Three gravitating masses, 1, 3 and 9

In the 3D continuum (ħ = 1), three particles with masses 1, 3 and 9 have
H = p₁²/2 + p₂²/6 + p₃²/18 − 3/r₁₂ − 9/r₁₃ − 27/r₂₃.
E is the bottom of the spectrum at zero total momentum.

Final and intermediate bounds are rounded outwards (lower ones down, upper ones up), with their coefficients rounded in the safe direction. Gaps come from the printed bounds.

1. Pairs. If the momentum k is conjugate to a separation r, then ak² − g/r is a hydrogen atom, so at least −g²/(4a). A sum of such terms is at least the sum of their minima. If each particle splits its kinetic energy equally among its pairs, they get a = 1/3, 5/18, 1/9, and E ≥ −(9/(1/3) + 81/(5/18) + 729/(1/9))/4 = −1719.9.

2. Pairs at zero total momentum. Each of these momenta is conjugate to its pair's separation, and is squared using p₁ + p₂ + p₃ = 0:
k₁₂ = 0.98p₁ − p₂/50, k₁₂² = 0.98p₁² + p₂²/50 − 0.0196p₃²
k₁₃ = p₁, k₁₃² = p₁²
k₂₃ = 0.74p₂ − 0.26p₃, k₂₃² = −0.1924p₁² + 0.74p₂² + 0.26p₃²
The kinetic energy is at least 0.114k₁₂² + 0.43k₁₃² + 0.222k₂₃², term by term:
p₁²: 0.98·0.114 + 0.43 − 0.1924·0.222 ≤ 1/2
p₂²: 0.02·0.114 + 0.74·0.222 ≤ 1/6
p₃²: −0.0196·0.114 + 0.26·0.222 ≤ 1/18
So E ≥ −(9/0.114 + 81/0.43 + 729/0.222)/4 ≥ −887.8.

3. Local energy. The positive ψ = exp(−9r₁₂/4 − 8.1r₁₃ − 243r₂₃/4) cancels every 1/r, and by Barta's inequality E is at least the least value of
Hψ/ψ = −27/8 − 36.45 − 6561/8 − 18.225·cos θ₁ − (729/16)·cos θ₂ − 54.675·cos θ₃,
where θᵢ is the triangle's angle at i. With unit vectors eᵢ along the opposite sides, taken round the triangle, Σ wᵢ cos θᵢ = w₁w₂w₃(Σ 1/wᵢ² − |Σ eᵢ/wᵢ|²)/2. Here that vector's length is at least 40/729 − 40/2187 − 16/729 ≥ 0, so the cosine terms are largest on a line with particle 1 in the middle, where they give 54.675 + 729/16 − 18.225 = 82.0125. So E ≥ −942.0.

4. A trial state. Any state's mean energy bounds E from above. Put r₁₂ = x + y, r₁₃ = x + z, r₂₃ = y + z, with volume r₁₂r₁₃r₂₃ dx dy dz. For the weight exp(−αx − βy − γz), let Π = αβγ. In units of 1/Π³, the overlap (the integral of 1) is 2(α + β + γ)(αβ + αγ + βγ) − 4Π, and the integral of 1/r₁₂ is 2α²β² + (α + β + γ)Π. By parts, ψ = e^(−F) has ⟨p²⟩ = ⟨∇²F⟩/2. Take ψ = exp(−r₁₂/2 − r₁₃ − 8r₂₃).
ψ² has (α, β, γ) = (3, 17, 18), Π = 918 and overlap 2·38·411 − 4·918 = 27564. 1/r₁₂ gives 2·51² + 34884 = 40086, 1/r₁₃ gives 2·54² + 34884 = 40716 and 1/r₂₃ gives 2·306² + 34884 = 222156.
Then p₁² gives (1/2)·40086 + 40716 = 60759, p₂² gives (1/2)·40086 + 8·222156 = 1797291 and p₃² gives 40716 + 8·222156 = 1817964. The kinetic energy is (1/2)·60759 + (1/6)·1797291 + (1/18)·1817964 = 430926 and the net attraction is 3·40086 + 9·40716 + 27·222156 = 6484914.
Multiplying the exponents by λ gives ⟨H⟩ ≤ 15.634λ² − 235.26λ. At λ ≈ 7.524, E ≤ −235.26²/(4·15.634) ≤ −885.0.

Result: −887.8 ≤ E ≤ −885.0. Relative to the trial state's total binding, 885.0, the gaps are 94.3% (equal shares), 0.32% (tuned shares) and 6.4% (local energy). A large basis gives −885.5 (uncertified), 2.3 above the lower bound and 0.5 below the upper.

Since ⟨k²⟩ ≥ ⟨1/r⟩², step 2 also shows that the true ground state has Σ a(⟨1/r⟩ − g/(2a))² ≤ 887.8 − 885.0 = 2.8. Hence
⟨1/r₁₂⟩ lies within √(2.8/0.114) of 3/(2·0.114), so between 8.2 and 18.2; the trial state has 10.9.
⟨1/r₁₃⟩ lies within √(2.8/0.43) of 9/(2·0.43), so between 7.9 and 13.1; the trial state has 11.1.
⟨1/r₂₃⟩ lies within √(2.8/0.222) of 27/(2·0.222), so between 57.2 and 64.4; the trial state has 60.6.